Power iteration with two-sided bounds for the quantum dimer model on a graph of ten sites and 19 bonds

The bonds ⟨ij⟩ are 1–2, 1–3, 1–4, 2–4, 2–5, 3–4, 3–6, 3–7, 4–5, 4–7, 4–8, 5–8, 6–7, 6–9, 7–8, 7–9, 7–10, 8–10, 9–10. The states are the coverings of all sites by disjoint bonds. Each way of re-pairing two dimers has amplitude −t, and adds v to the energy of the covering that allows it. Enclose the lowest eigenvalue E₀ for
  (a) t = 1; v = 0
  (b) t = 3; v = 2
  (c) t = 1; v = −2
  (d) t = 1; v = 3

Bounds are rounded outwards (lower ones down, upper ones up). Percentages come from the rounded numbers as printed.

(a) No off-diagonal element is positive, so by Perron–Frobenius some ground state is nonnegative and has every symmetry. Up to the site permutations (1 5)(3 8)(6 10) and (1 6)(2 9)(4 7)(5 10), the amplitudes (with their weights) are ψ₁ on [1–2 3–4 5–8 6–7 9–10] (4), ψ₂ on [1–2 3–4 5–8 6–9 7–10] (4), ψ₃ on [1–2 3–6 4–5 7–9 8–10] (4), ψ₄ on [1–2 3–6 4–7 5–8 9–10] (2). The weight w counts the configurations that share an amplitude. H is symmetric for the squared norm Σ wψ², and ⟨H⟩ = Σ wψ(Hψ)/Σ wψ². On the amplitudes, H acts as
  (Hψ)₁ = −ψ₂ − ψ₃ − ψ₄
  (Hψ)₂ = −ψ₁ − ψ₃
  (Hψ)₃ = −ψ₁ − ψ₂ − ψ₃
  (Hψ)₄ = −2ψ₁

For any positive ψ, E₀ lies between the least and the greatest ratio Hψ/ψ (Collatz–Wielandt), taken entry by entry. A well-chosen constant minus H amplifies the ground state. Apply 1 − H repeatedly, removing common factors. Each row gives valid bounds, rounded outwards, with the first entry that sets each, and the best are kept:
ψ | Hψ | least ratio | greatest ratio
(1, 1, 1, 1) | (−3, −2, −3, −2) | −3.0000 (ψ₁) | −2.0000 (ψ₂)
(4, 3, 4, 3) | (−10, −8, −11, −8) | −2.7500 (ψ₃) | −2.5000 (ψ₁)
(14, 11, 15, 11) | (−37, −29, −40, −28) | −2.6667 (ψ₃) | −2.5454 (ψ₄)
(51, 40, 55, 39) | (−134, −106, −146, −102) | −2.6546 (ψ₃) | −2.6153 (ψ₄)
(185, 146, 201, 141) | (−488, −386, −532, −370) | −2.6468 (ψ₃) | −2.6241 (ψ₄)
The last ψ has ⟨H⟩ = −1118612/423530 ≤ −2.6411.

Hence −2.6468 ≤ E₀ ≤ −2.6411, a gap of 0.22% of the trial energy's depth below the best unsymmetrized configuration (at 0). Numerically (uncertified) E₀ ≈ −2.64119, so the lower bound has 98% of the slack.

(b) Now
  (Hψ)₁ = 6ψ₁ − 3ψ₂ − 3ψ₃ − 3ψ₄
  (Hψ)₂ = −3ψ₁ + 4ψ₂ − 3ψ₃
  (Hψ)₃ = −3ψ₁ − 3ψ₂ + 3ψ₃
  (Hψ)₄ = −6ψ₁ + 4ψ₄

Apply 8 − H repeatedly:
ψ | Hψ | least ratio | greatest ratio
(1, 1, 1, 1) | (−3, −2, −3, −2) | −3.0000 (ψ₁) | −2.0000 (ψ₂)
(11, 10, 11, 10) | (−27, −26, −30, −26) | −2.7273 (ψ₃) | −2.4545 (ψ₁)
(115, 106, 118, 106) | (−300, −275, −309, −266) | −2.6187 (ψ₃) | −2.5094 (ψ₄)
The last ψ has ⟨H⟩ = (−138000 − 116600 − 145848 − 56392)/(52900 + 44944 + 55696 + 22472) ≤ −2.5955.

Hence −2.6187 ≤ E₀ ≤ −2.5955, a gap of 0.35% of the trial energy's depth below the best unsymmetrized configuration (at 4). Numerically E₀ ≈ −2.5957, so the lower bound has over 99% of the slack.

(c) Now
  (Hψ)₁ = −6ψ₁ − ψ₂ − ψ₃ − ψ₄
  (Hψ)₂ = −ψ₁ − 4ψ₂ − ψ₃
  (Hψ)₃ = −ψ₁ − ψ₂ − 7ψ₃
  (Hψ)₄ = −2ψ₁ − 4ψ₄

Apply −4 − H repeatedly:
ψ | Hψ | least ratio | greatest ratio
(1, 1, 1, 1) | (−9, −6, −9, −6) | −9.0000 (ψ₁) | −6.0000 (ψ₂)
(5, 2, 5, 2) | (−39, −18, −42, −18) | −9.0000 (ψ₂) | −7.8000 (ψ₁)
(19, 10, 22, 10) | (−156, −81, −183, −78) | −8.3182 (ψ₃) | −7.8000 (ψ₄)
(80, 41, 95, 38) | (−654, −339, −786, −312) | −8.2737 (ψ₃) | −8.1750 (ψ₁)
(334, 175, 406, 160) | (−2745, −1440, −3351, −1308) | −8.2537 (ψ₃) | −8.1750 (ψ₄)
The last ψ has ⟨H⟩ = −10535904/1279268 ≤ −8.2358.

Hence −8.2537 ≤ E₀ ≤ −8.2358, a gap of 0.80% of the trial energy's depth below the best unsymmetrized configuration (at −6). Numerically E₀ ≈ −8.2361, so the lower bound has 98% of the slack.

(d) Now
  (Hψ)₁ = 9ψ₁ − ψ₂ − ψ₃ − ψ₄
  (Hψ)₂ = −ψ₁ + 6ψ₂ − ψ₃
  (Hψ)₃ = −ψ₁ − ψ₂ + 8ψ₃
  (Hψ)₄ = −2ψ₁ + 6ψ₄

Apply 9 − H repeatedly:
ψ | Hψ | least ratio | greatest ratio
(1, 1, 1, 1) | (6, 4, 6, 4) | 4.0000 (ψ₂) | 6.0000 (ψ₁)
(3, 5, 3, 5) | (14, 24, 16, 24) | 4.6666 (ψ₁) | 5.3334 (ψ₃)
(13, 21, 11, 21) | (64, 102, 54, 100) | 4.7619 (ψ₄) | 4.9231 (ψ₁)
(53, 87, 45, 89) | (256, 424, 220, 428) | 4.8089 (ψ₄) | 4.8889 (ψ₃)
(221, 359, 185, 373) | (1072, 1748, 900, 1796) | 4.8150 (ψ₄) | 4.8691 (ψ₂)
The last ψ has ⟨H⟩ = 5463592/1126046 ≤ 4.8521.

Hence 4.8150 ≤ E₀ ≤ 4.8521, a gap of 3.2% of the trial energy's depth below the best unsymmetrized configuration (at 6). Numerically E₀ ≈ 4.8515, so the lower bound has 98% of the slack.